Cluster expansion of a lattice gas on the pyrochlore lattice: how to share the energy among clusters

The infinite pyrochlore lattice has sites (0,0,0), (1,1,0), (1,0,1), (0,1,1), repeated with periods (2,2,0), (2,0,2) and (0,2,2), with metric R² = x² + y² + z². Each site has an occupation n = 0 or 1, and H = Σ V nᵢnⱼ + Σ W nᵢnⱼnₖ + Σ Y nᵢnⱼnₖnₗ − Σ μ nᵢ, counting each pair once, with couplings labelled by symmetry class. W₁ acts on every image of the equilateral triangle (0,0,0), (1,1,0), (1,0,1) (2 per site). W₂ acts on every image of the triangle (−1,−1,0), (0,0,0), (1,0,1) (6 per site). W₃ acts on every image of the straight row (0,0,0), (1,1,0), (2,2,0) (3 per site). Y acts on every image of the regular tetrahedron (0,0,0), (1,1,0), (1,0,1), (0,1,1) (1/2 per site).

class | R² | example | pairs per site
1 | 2 | (0,0,0) to (1,1,0) | 3
2 | 6 | (0,0,0) to (2,−1,1) | 6
3 | 8 | (0,0,0) to (−2,2,0), no site at its midpoint | 3

Bound the ground-state energy per site, E₀, for (V₁, V₂, V₃, W₁, W₂, W₃, Y, μ) = (4, 1, 1, −1, 1, 1, 1, 31), (20, −6, 2, 9, 6, −4, −3, 18) and (5, 1, 3, −1, 1, −1, −2, 4).

With spatial averages θ = ⟨n⟩, P = ⟨nᵢnⱼ⟩, T = ⟨nᵢnⱼnₖ⟩ and U = ⟨nᵢnⱼnₖnₗ⟩, the energy per site is E = 3V₁P₁ + 6V₂P₂ + 3V₃P₃ + 2W₁T₁ + 6W₂T₂ + 3W₃T₃ + (1/2)YU − μθ. If a cluster's energy ε averages to E over its symmetry images, then E₀ ≥ min ε. Equal shares divide each coefficient by the number of such terms in the cluster. Optimized shares, from a linear program, move weight between terms that are congruent under the lattice's symmetries. Consistent marginals also allow differences of congruent products that are not in H, which average to zero too. Every bound is checked exactly on all states. The clusters need not be nested, and a site's letter also stands for its value.

sites | cluster | terms in θ, P₁, P₂, P₃, T₁, T₂, T₃, U | states up to symmetry
7 | a (0,0,0), b (1,1,0), c (2,2,0), d (1,0,1), e (0,1,1), f (2,0,2), g (0,2,2) | 7, 9, 6, 3, 4, 6, 3, 1 | 40
8 | a (2,1,−1), b (0,0,0), c (1,1,0), d (2,2,0), e (2,−1,1), f (1,0,1), g (0,1,1), k (2,0,2) | 8, 12, 8, 2, 6, 8, 4, 1 | 84
10 | a (2,1,−1), b (1,2,−1), c (0,0,0), d (1,1,0), e (2,2,0), f (2,−1,1), g (1,0,1), k (0,1,1), l (1,−1,2), m (2,0,2) | 10, 18, 12, 2, 12, 12, 6, 3 | 312
13 | a (0,−2,−2), b (−2,0,−2), c (0,−1,−1), d (−1,0,−1), e (−2,−2,0), f (−1,−1,0), g (0,0,0), k (1,1,0), l (2,2,0), m (1,0,1), o (0,1,1), p (2,0,2), r (0,2,2) | 13, 18, 18, 6, 8, 18, 9, 2 | 860

The 7-site cluster can be checked by hand. The table below lists its states up to symmetry, with their sums of the terms in θ, P₁, P₂, P₃, T₁, T₂, T₃, U, and their energies.
For (4, 1, 1, −1, 1, 1, 1, 31), equal shares for (θ, P₁, P₂, P₃, T₁, T₂, T₃, U) are (−31/7, 4/3, 1, 1, −1/2, 1, 1, 1/2), which gives ε₁ ≥ −103/7. Better shares, whose longer fractions are not listed, reach −113/10.
For (20, −6, 2, 9, 6, −4, −3, 18), equal shares are (−18/7, 20/3, −6, 2, 9/2, 6, −4, −3/2), which gives ε₂ ≥ −124/7. Adding (46/7)(c + f + g) − (31/7)(b + d + e) − (45/7)a − (26/3)(bc + df + eg) + (19/3)(bd + be + de) + (7/3)(ab + ad + ae), which averages to 0, gives ε₂′ ≥ −9.
For (5, 1, 3, −1, 1, −1, −2, 4), equal shares are (−4/7, 5/3, 1, 3, −1/2, 1, −1, −1), which gives ε₃ ≥ −8/7. Adding −(2/21)(c + f + g) − (2/21)(b + d + e) + (4/7)a, which averages to 0, gives ε₃′ ≥ −2/3.

abcdefg | sums of its terms | 42ε₁ | 42ε₂ | 2ε₂′ | 42ε₃ | 6ε₃′
0000000 | 0, 0, 0, 0, 0, 0, 0, 0 | 0 | 0 | 0 | 0 | 0
0000001 | 1, 0, 0, 0, 0, 0, 0, 0 | −186 | −108 | 8 | −24 | −4
0000011 | 2, 0, 0, 1, 0, 0, 0, 0 | −330 | −132 | 20 | 78 | 10
0000100 | 1, 0, 0, 0, 0, 0, 0, 0 | −186 | −108 | −14 | −24 | −4
0000101 | 2, 1, 0, 0, 0, 0, 0, 0 | −316 | 64 | −10 | 22 | 2
0000110 | 2, 0, 1, 0, 0, 0, 0, 0 | −330 | −468 | −18 | −6 | −2
0000111 | 3, 1, 1, 1, 0, 0, 0, 0 | −418 | −212 | −10 | 166 | 22
0001100 | 2, 1, 0, 0, 0, 0, 0, 0 | −316 | 64 | −2 | 22 | 2
0001101 | 3, 2, 1, 0, 0, 1, 0, 0 | −362 | 236 | 2 | 152 | 20
0001111 | 4, 3, 2, 1, 0, 2, 0, 0 | −366 | 492 | 10 | 408 | 56
0010011 | 3, 0, 0, 3, 0, 0, 0, 0 | −432 | −72 | 36 | 306 | 42
0010110 | 3, 0, 2, 1, 0, 0, 0, 0 | −432 | −744 | −18 | 138 | 18
0010111 | 4, 1, 2, 3, 0, 0, 0, 0 | −478 | −404 | −6 | 436 | 60
0011100 | 3, 1, 2, 0, 0, 0, 0, 0 | −418 | −548 | −18 | 82 | 10
0011101 | 4, 2, 3, 1, 0, 1, 0, 0 | −422 | −292 | −10 | 338 | 46
0011111 | 5, 3, 4, 3, 0, 2, 0, 0 | −384 | 48 | 2 | 720 | 100
0101100 | 3, 3, 0, 0, 1, 0, 0, 0 | −411 | 705 | 45 | 117 | 15
0101101 | 4, 4, 2, 0, 1, 2, 0, 0 | −373 | 877 | 49 | 331 | 45
0101111 | 5, 5, 4, 1, 1, 4, 0, 0 | −293 | 1133 | 57 | 671 | 93
0111111 | 6, 6, 6, 3, 1, 6, 0, 0 | −171 | 1473 | 69 | 1137 | 159
1000000 | 1, 0, 0, 0, 0, 0, 0, 0 | −186 | −108 | −18 | −24 | 0
1000001 | 2, 0, 0, 0, 0, 0, 0, 0 | −372 | −216 | −10 | −48 | −4
1000011 | 3, 0, 0, 1, 0, 0, 0, 0 | −516 | −240 | 2 | 54 | 10
1000100 | 2, 1, 0, 0, 0, 0, 0, 0 | −316 | 64 | −14 | 22 | 6
1000101 | 3, 2, 0, 0, 0, 0, 1, 0 | −404 | 68 | −18 | 26 | 6
1000110 | 3, 1, 1, 0, 0, 0, 0, 0 | −460 | −296 | −18 | 40 | 8
1000111 | 4, 2, 1, 1, 0, 0, 1, 0 | −506 | −208 | −18 | 170 | 26
1001100 | 3, 3, 0, 0, 1, 0, 0, 0 | −411 | 705 | 25 | 117 | 19
1001101 | 4, 4, 1, 0, 1, 1, 1, 0 | −415 | 709 | 21 | 205 | 31
1001111 | 5, 5, 2, 1, 1, 2, 2, 0 | −377 | 797 | 21 | 419 | 61
1010011 | 4, 0, 0, 3, 0, 0, 0, 0 | −618 | −180 | 18 | 282 | 42
1010110 | 4, 1, 2, 1, 0, 0, 0, 0 | −562 | −572 | −18 | 184 | 28
1010111 | 5, 2, 2, 3, 0, 0, 1, 0 | −566 | −400 | −14 | 440 | 64
1011100 | 4, 3, 2, 0, 1, 0, 0, 0 | −513 | 93 | 9 | 177 | 27
1011101 | 5, 4, 3, 1, 1, 1, 1, 0 | −475 | 181 | 9 | 391 | 57
1011111 | 6, 5, 4, 3, 1, 2, 2, 0 | −395 | 353 | 13 | 731 | 105
1101100 | 4, 6, 0, 0, 4, 0, 0, 1 | −471 | 1941 | 105 | 198 | 30
1101101 | 5, 7, 2, 0, 4, 2, 1, 1 | −391 | 1945 | 101 | 370 | 54
1101111 | 6, 8, 4, 1, 4, 4, 2, 1 | −269 | 2033 | 101 | 668 | 96
1111111 | 7, 9, 6, 3, 4, 6, 3, 1 | −105 | 2205 | 105 | 1092 | 156

For (4, 1, 1, −1, 1, 1, 1, 31), take particles only at (0,0,0), (2,2,0), (1,5,0), (0,1,1), (3,2,1), (1,4,1), (1,3,2), (0,3,3), with periods (2,0,2), (2,4,−2), (−2,4,2) (16-site cell, space group C2/c). Its moments (θ, P₁, P₂, P₃, T₁, T₂, T₃, U) are (1/2, 1/6, 1/4, 1/6, 0, 1/24, 1/12, 0), so E₀ ≤ −11. The table gives a lowest state of each cluster under equal shares, and its lower bounds. Gaps, in brackets, are relative to the ordering energy (a uniformly random configuration’s energy minus this one’s), −299/32 + 11 = 53/32. An entry “same” repeats the bound to its left.

sites | lowest state | equal | optimized | marginals
7 | 1010011 | −103/7 (224%) | −113/10 (18%) | same
8 | 11011011 | −57/4 (196%) | −91/8 (23%) | −113/10 (18%)
10 | 0110110110 | −68/5 (157%) | −113/10 (18%) | −45/4 (15%)
13 | 1100101010111 | −536/39 (166%) | −11 | same

So E₀ = −11. On 7 sites equal shares pick 1010011, which, averaged over the cluster's symmetries, gives ⟨b⟩ = 0 but ⟨c⟩ = 1, although these are congruent.

For (20, −6, 2, 9, 6, −4, −3, 18), take particles only where x − z ≡ 0 mod 3 (12-site cell, space group Imma). Its moments are (1/3, 1/18, 1/6, 1/18, 0, 0, 1/18, 0), so E₀ ≤ −9. Gaps, in brackets, are relative to the ordering energy, 117/32 + 9 = 405/32.

sites | lowest state | equal | optimized | marginals
7 | 0010110 | −124/7 (69%) | −9 | same
8 | 01011010 | −13 (32%) | −48/5 (4.7%) | −9
10 | 0110110110 | −94/5 (77%) | −48/5 (4.7%) | −9
13 | 0110100011001 | −212/13 (58%) | −9 | same

So E₀ = −9. On 8 sites optimized shares still allow 00000011 (1/5), 00011110 (2/5), 00100100 (1/10), 00101001 (1/5) and 01011010 (1/10), which give ⟨abg⟩ = 1/20 but ⟨abd⟩ = 0.

For (5, 1, 3, −1, 1, −1, −2, 4), take particles only at (0,0,0), (2,2,0), (−1,3,0), (1,5,0), (1,−2,3), (−1,0,3), (2,1,3), (0,3,3), with periods (4,4,0), (4,−4,0), (2,0,6) (48-site cell, space group C2/c). Its moments are (1/6, 0, 0, 0, 0, 0, 0, 0), so E₀ ≤ −2/3. Gaps, in brackets, are relative to the ordering energy, 89/16 + 2/3 = 299/48.

sites | lowest state | equal | optimized | marginals
7 | 1000001 | −8/7 (7.6%) | −2/3 | same
8 | 00001010 | −1 (5.4%) | −4/5 (2.1%) | same
10 | 0000010100 | −4/5 (2.1%) | same | −8/11 (0.97%)
13 | 0000101000001 | −12/13 (4.1%) | −2/3 | same

So E₀ = −2/3. On 7 sites equal shares pick 1000001, which gives ⟨a⟩ = 1 but ⟨c⟩ = 1/3. On 10 sites optimized shares still allow 0000010100 (2/5), 0000110000 (1/5) and 0001000010 (2/5), which give ⟨bg⟩ = 1/5 but ⟨ak⟩ = 1/10.

The linear programs for the two largest clusters took 0.1 s on 10 sites and 0.3 s on 13 sites.